The Neumann gap of a polyomino of 25 squares

· · A · · · · ·
· · B C D · · E
· · F G H I J K
L M N O P Q R ·
S T U V W X · ·
· · · Y · · · ·

With ∂ψ/∂n = 0 on the boundary of these 25 unit squares, the continuum −∇² has λ₁ = 0. Bound λ₂. Refine the bounds with high-order elements.

Bounds are rounded outwards (lower ones down, upper ones up). Widths come from the printed bounds.

Let m be the mean of ψ on a square. Over adjacent pairs, Σ(m − m′)² ≤ ∫|∇ψ|², and the variance within the squares is at most ∫|∇ψ|²/π². Adding the variances between and within them gives 1/λ₂ ≤ 1/a + 1/π², where a is the gap of the squares' graph Laplacian.

Dropping BF, DH, FN, HP, IQ, JR, ST, TU, UV, VW and WX leaves a tree. Join every pair of squares by its path. By Cauchy–Schwarz, 25/a is at most the largest total length of the paths through one link.

link | smaller side | sizes | each side's summed distances to it | total length
GO | ABCDEFGHIJK | 11, 14 | 24, 29 | 11×14 + 14×24 + 11×29 = 809
NO | LMNSTU | 6, 19 | 9, 49 | 6×19 + 19×9 + 6×49 = 579
GH | EHIJK | 5, 20 | 10, 52 | 5×20 + 20×10 + 5×52 = 560
HI | EIJK | 4, 21 | 6, 72 | 4×21 + 21×6 + 4×72 = 498
OP | PQRWX | 5, 20 | 6, 53 | 5×20 + 20×6 + 5×53 = 485
MN | LMST | 4, 21 | 4, 69 | 4×21 + 21×4 + 4×69 = 444
IJ | EJK | 3, 22 | 3, 93 | 3×22 + 22×3 + 3×93 = 411
CG | ABCD | 4, 21 | 4, 59 | 4×21 + 21×4 + 4×59 = 404
PQ | QRX | 3, 22 | 2, 74 | 3×22 + 22×2 + 3×74 = 332
JK | EK | 2, 23 | 1, 115 | 2×23 + 23×1 + 2×115 = 299
LM | LS | 2, 23 | 1, 91 | 2×23 + 23×1 + 2×91 = 251
BC | AB | 2, 23 | 1, 81 | 2×23 + 23×1 + 2×81 = 231
OV | VY | 2, 23 | 1, 61 | 2×23 + 23×1 + 2×61 = 191
EK | E | 1, 24 | 0, 138 | 24 + 138 = 162
LS | S | 1, 24 | 0, 114 | 24 + 114 = 138
AB | A | 1, 24 | 0, 104 | 24 + 104 = 128
QR | R | 1, 24 | 0, 97 | 24 + 97 = 121
QX | X | 1, 24 | 0, 97 | 24 + 97 = 121
MT | T | 1, 24 | 0, 93 | 24 + 93 = 117
VY | Y | 1, 24 | 0, 84 | 24 + 84 = 108
CD | D | 1, 24 | 0, 83 | 24 + 83 = 107
PW | W | 1, 24 | 0, 78 | 24 + 78 = 102
NU | U | 1, 24 | 0, 76 | 24 + 76 = 100
FG | F | 1, 24 | 0, 66 | 24 + 66 = 90

So a ≥ 25/809 and λ₂ ≥ 0.0308. The full Laplacian has the diagonal (1, 3, 3, 2, 1, 3, 4, 4, 3, 3, 2, 2, 3, 4, 4, 4, 4, 2, 2, 3, 3, 4, 3, 2, 1). With 0.156 taken off it, the pivots are 0.844, 1.66, 2.24, 1.40, 0.844, 2.03, 2.35, 2.22, 2.39, 2.43, 0.247, 1.84, 2.30, 2.58, 2.37, 2.26, 2.27, −0.601, 1.16, 0.952, 0.914, 2.42, 2.67, 0.722, 0.034. Only R's is negative, so a > 0.156 and λ₂ ≥ 0.153. From above, try a bilinear ψ with these corner values:

  ·   ·  −4  −4   ·   ·   ·   ·   ·
  ·   ·  −4  −3   0   1   ·  21  21
  ·   ·  −4  −3   0   4  11  18  20
−14 −13  −8  −4   0   5  10  15  19
−14 −13 −10  −5  −1   4   8  12   ·
−14 −13 −10  −5  −2   4   5   ·   ·
  ·   ·   ·  −3  −4   ·   ·   ·   ·

Summed from A to Y, ∫|∇ψ|² = (4 + 6 + 54 + 60 + 34 + 84 + 76 + 124 + 220 + 244 + 82 + 6 + 106 + 136 + 102 + 156 + 136 + 160 + 6 + 54 + 150 + 76 + 184 + 60 + 22)/6 = 1171/3, ∫ψ² = (508 + 444 + 108 + 84 + 14416 + 852 + 148 + 244 + 2134 + 6682 + 11704 + 6564 + 4408 + 1708 + 276 + 222 + 1708 + 4636 + 6564 + 4788 + 2100 + 418 + 148 + 1020 + 448)/36 = 18083/9 and ∫ψ = 3/4. Without its mean, ψ gives λ₂ ≤ 0.195. On triangles of diameter h, Crouzeix–Raviart elements with Liu's correction, and conforming linear ones, give these lower and upper bounds:

h | edges | lower | upper | width/upper | time
1 | 165 | 0.166 | 0.194 | 14% | 10 ms
1/2 | 630 | 0.173 | 0.185 | 6.5% | 30 ms
1/4 | 2460 | 0.1768 | 0.1810 | 2.3% | 60 ms
1/8 | 9720 | 0.1780 | 0.1797 | 0.95% | 0.6 s (also bounding λ₃ to λ₆)

The finest mesh also proves λ₃ ≥ ρ = 0.325. For a normalized trial state u of energy Λ < ρ and a field σ with div σ = −Λu and σ·n = 0 on the walls, let η² = ∫|σ − ∇u|². Lehmann–Goerisch gives 1/λ₂ ≤ 1/Λ + ρη²/(Λ²(ρ − Λ)).

degree | triangles | η² | lower | upper Λ | width/upper | time
2 | 100 | 0.00311 | 0.1742 | 0.181046 | 3.8% | 30 ms
3 | 292, graded | 4.15×10⁻⁵ | 0.178789 | 0.1788821 | 0.052% | 50 ms
4 | 484, graded | 1.2×10⁻⁶ | 0.1788502 | 0.1788529 | 0.0015% | 0.1 s